Completing the square for HeH₃⁴⁺ as a centred triangle

Nucleus 1 (charge 2) is at (0,0,0); nuclei 2–4 (charge 1) are at height z = 0, 2 from the z axis, at azimuths 0°, 120° and 240°. They are held fixed. An electron in ℝ³, at distances r₁, …, r₄ from them, has H = −½Δ − 2/r₁ − 1/r₂ − 1/r₃ − 1/r₄ in atomic units. We bound its ground energy E from below by an inequality that holds point by point.

Bounds are rounded outwards (lower ones down, upper ones up). Gaps, and the percentages of them closed, come from the printed numbers.

For any real vector field F, ‖∇ψ + Fψ‖² ≥ 0 shows that E is at least the infimum of W = V + ½div F − ½|F|², V being H's potential. With unit vectors uᵢ pointing away from the nuclei, div uᵢ = 2/rᵢ. So F = 2u₁ + u₂ + u₃ + u₄ cancels V exactly, but reaches |F| = 5 far away and proves only E ≥ −12.5.

The point group D₃h makes the sites within {2–4} equivalent. The distances are
site | to 1 | to 2 | to 3 | to 4
1 | 0 | 2 | 2 | 2
2 | 2 | 0 | 3.46 | 3.46

Keep those cusps but let F = Σ fᵢuᵢ weaken with tᵢ = rᵢ/(rᵢ + 2). Then V + ½div F = Σ [(fᵢ − Zᵢ)/rᵢ + ½uᵢ·∇fᵢ], Zᵢ being the charges. Tuning the coefficients, and then searching among round ones nearby, gives
f₁ = 2 − 1.6t₁ + 2.2t₁² + 4.4t₁(t₂+t₃+t₄),
f₂ = 1 − 3.1t₂ − 4.2t₂² + 2.1t₂t₁ − 0.1t₂(t₃+t₄),
and the others by symmetry. Far away every t is 1, so Σ fᵢ = 15.8 + 3×(−4.4) = 2.6 and W = −3.38. At some nearer points, in floating point, with W from the two rounded columns before it:
point | all tᵢ | all fᵢ | V + ½div F | ½F² | W
midway 1–2 | 0.33 0.33 0.57 0.57 | 3.87 −0.30 −1.78 −1.78 | −2.021 | 1.100 | −3.121
midway 2–3 | 0.33 0.46 0.46 0.60 | 3.95 −1.07 −1.07 −2.01 | −1.721 | 1.891 | −3.612
2 beyond 2, seen from the centroid | 0.67 0.50 0.73 0.73 | 7.64 −0.97 −2.53 −2.53 | −0.929 | 1.754 | −2.683
At a nucleus W stays finite, but can depend on the direction of approach: −3.60 at 1 and −2.98 ± 0.50 at 2. The lowest value that a search finds is −3.621, at the distances 0.73, 1.8, 2.7, 1.8 from the nuclei. Points prove nothing between them, so interval arithmetic covers space, up to symmetry, with about 100000 boxes, and proves W ≥ −3.63 in all of them and beyond. Hence E ≥ −3.63.

W is concave in the coefficients, so tuning them is a convex problem. The proved floors below come from unrounded coefficients, tuned with a penalty on their size and a margin far away to spare boxes; the last column is the optimum without those, on sample points and uncertified. If ten million boxes give no proof, the penalty is raised, and the table counts only the last try. Gaps are measured from the top of −3.5073 ≤ E ≤ −3.4993, which 20 Sturmian shells give in 1.7 s.
terms in fᵢ | coefficients | E ≥ | gap/(−E) | boxes | time | optimum
tᵢ | 2 | −4.68 | 34% | 2000 | 1.1 s | −4.66
up to tᵢ² | 4 | −4.18 | 19% | 4000 | 1.1 s | −4.15
up to tᵢ⁴ | 8 | −3.64 | 4.0% | 6000000 | 12 s | −3.62
up to tᵢ², tᵢtⱼ | 7 | −3.548 | 1.4% | 2000000 | 8.5 s | −3.547
up to tᵢ³, tᵢtⱼ | 9 | −3.539 | 1.1% | 600000 | 3.6 s | −3.537
up to tᵢ⁴, tᵢtⱼ, tᵢ²tⱼ, tᵢtⱼ² | 17 | −3.512 | 0.36% | 4000000 | 17 s | −3.509

From the optimum −4.15, two more powers of tᵢ close 81% of the gap, and the products tᵢtⱼ instead close 93%. Leaving out one product and its symmetric partners lowers the optimum −3.547 to −3.658 for t₁t₂ (2 apart) and −3.616 for t₂t₃ (3.46 apart).